⁹²Mo in the f5/2–p3/2–p1/2–g9/2 shell model with a Gaussian force

⁹²Mo is modelled as 14 protons outside an inert ⁷⁸Ni core, in the finite basis of the orbits 0f5/2, 1p3/2, 1p1/2 and 0g9/2 at ε = 0, 1.1, 2.5 and 4 MeV. They interact only through the force v exp(−r₁₂²/(0.8 b)²), for oscillator orbitals of length b, with v = −40 MeV in spin singlets and 0 MeV in triplets. Bound the ground-state energy E, the lowest of 24,426 levels.

Bounds are rounded outwards (lower ones down, upper ones up). Gaps come from the printed numbers, and each set of other percentages is rounded to sum to 100%, counting any unlisted rest.

Some diagonal elements of the interaction V, in MeV:
p3/2–p3/2, J = 0, 2: −1.57, −0.46
p3/2–p1/2, J = 1, 2: 0, −0.92
p3/2–g9/2, J = 3…6: −0.78, −0.06, −0.29, 0
p1/2–p1/2, J = 0: −0.78
p1/2–g9/2, J = 4, 5: −0.02, −0.44
g9/2–g9/2, J = 0, 2, 4, 6, 8: −1.63, −0.63, −0.32, −0.20, −0.15
Between J = 0 pairs in f5/2, p3/2, p1/2, g9/2, V ≈ [−1.43, −0.59, −0.42, −1.39; −0.59, −1.57, −1.11, −0.74; −0.42, −1.11, −0.78, −0.52; −1.39, −0.74, −0.52, −1.63].

Average over all determinants of (f5/2)⁶ (p3/2)⁴ (p1/2)² (g9/2)². Pair counts times means of the unrounded V are 15·(−0.375) for f5/2–f5/2, 24·(−0.288) for f5/2–p3/2, 12·(−0.264) for f5/2–p1/2, 12·(−0.367) for f5/2–g9/2, 6·(−0.645) for p3/2–p3/2, 8·(−0.576) for p3/2–p1/2, 8·(−0.232) for p3/2–g9/2, 1·(−0.784) for p1/2–p1/2, 4·(−0.252) for p1/2–g9/2 and 1·(−0.285) for g9/2–g9/2. With Σε = 17.4, this centroid gives E ≤ −15.12.

H is the sum over 91 pairs of V + (ε₁ + ε₂)/13, whose lowest eigenvalues are at least −3.543 (J = 0⁺), −1.641 (J = 2⁺), −1.223 (J = 0⁺), −0.841 (J = 7⁻) and −0.750 (J = 4⁺). So E ≥ 91·(−3.543) ≥ −322.42. By Yang's bound one pair state holds at most 14·10/(2·22) = 35/11 pairs, so filling the multiplets gives E ≥ (35/11)·(−3.543) + (175/11)·(−1.641) + (35/11)·(−1.223) + (525/11)·(−0.841) + 21·(−0.750) ≥ −97.16.

Minimizing ⟨H⟩ over two-body density matrices that obey necessary conditions gives a lower bound. Coupled to good angular momentum, the matrix has 65 entries. D, Q and G require ⟨O†O⟩ ≥ 0 for O = aa, a†a† and a†a, and T1 and T2 require ⟨O†O + OO†⟩ ≥ 0 for a†a†a† and a†a†a, in blocks labelled by the rank and parity of O. Where a row's optimum clearly violates a block not yet imposed, one is named.
conditions | blocks, largest size | E ≥ | gap | violated eigenvalue | time
D | 13, 6 | −322.384 | 13442% | G(1⁺): −11 | 10 ms
DQ | 26, 6 | −95.791 | 3455% | G(1⁺): −2.7 | 30 ms
DG | 29, 9 | −18.327 | 41% | Q(0⁺): −0.33 | 40 ms
DQG | 42, 9 | −17.663 | 12% | T2(5/2⁺): −0.022 | 50 ms
+T1 | 63, 16 | −17.662 | 12% | T2(5/2⁺): −0.022 | 0.1 s
+T2 | 88, 50 | −17.458 | 3.0% | – | 0.8 s
From above, Hartree–Fock (90 ms) gives −15.587, seniority 0 (20 states, 7 ms) gives −17.283 and diagonalization in the better parity sector (12,240 states, 0.5 s) gives −17.389. So −17.458 ≤ E ≤ −17.389 MeV, with the lower bound from the +T2 row, whose own certificate isn't printed. Gaps to that upper bound are shares of 2.269 MeV, the trial state's gain below the centroid.

In the trial state, the DQG certificate's squares make up its gap of 0.274 MeV (Q 60%, G 40%, D under 1%). Of its 16 G blocks, these matter most. Listed, from unrounded values, are the lowest eigenvalue at the DQ optimum, the MeV lost if the block is dropped, its squares' value in the trial state, and the main transitions in its leading square.
block | eigenvalue | loss | value | transitions
(1⁺) | −2.68 | 1.8 | 0.01 | 33% f5/2→f5/2, 16% p3/2→p3/2, 15% p3/2→f5/2
(2⁻) | −1.93 | 0.34 | 0.02 | 97% g9/2→f5/2
(3⁺) | −2.46 | 0.17 | 0.02 | 37% f5/2→f5/2, 27% p1/2→f5/2, 14% f5/2→p1/2
(3⁻) | −2.34 | 0.13 | 0.02 | 56% g9/2→p3/2, 41% g9/2→f5/2
(4⁻) | −2.57 | 0.10 | 0.01 | 39% g9/2→p1/2, 30% g9/2→p3/2, 28% g9/2→f5/2
(5⁻) | −2.57 | 0.035 | 0.01 | 53% g9/2→f5/2, 29% g9/2→p1/2, 14% g9/2→p3/2
(2⁺) | −2.44 | 0.024 | 0.01 | 26% p1/2→p3/2, 23% p3/2→f5/2, 20% f5/2→p3/2

The orbits' occupations (uncertified), and the number of pairs in the fullest J = 0 state, with I the total spin:
optimum | f5/2 | p3/2 | p1/2 | g9/2 | pairs | ⟨I²⟩
DQ | 4.47 | 2.52 | 1.11 | 5.90 | 28.25 | −726.0
DQG | 5.85 | 3.89 | 1.92 | 2.34 | 1.50 | 0.0
+T1 | 5.85 | 3.89 | 1.92 | 2.34 | 1.50 | 0.0
+T2 | 5.87 | 3.91 | 1.92 | 2.30 | 1.50 | 0.3
Hartree–Fock | 6.00 | 4.00 | 2.00 | 2.00 | 1.00 | 9.0
seniority 0 | 5.87 | 3.92 | 1.90 | 2.32 | 1.59 | 0
diagonalization | 5.87 | 3.92 | 1.91 | 2.30 | 1.54 | 0.0

Neighbouring nuclei, with the same H, have these two lower bounds and upper bound:
nucleus | DQG | +T2 | E ≤
⁹⁰Zr | −16.95 | −16.54 | −16.46
⁹¹Nb | −17.26 | −16.95 | −15.90
⁹²Mo | −17.67 | −17.46 | −17.38
⁹³Tc | −18.17 | −18.03 | −17.00
⁹⁴Ru | −18.78 | −18.69 | −18.64
Removing a proton from ⁹²Mo changes E by 0.43 to 1.56 MeV. E(⁹¹Nb) + E(⁹³Tc) − 2E(⁹²Mo) is between −0.22 and 2.02, which leaves its sign open.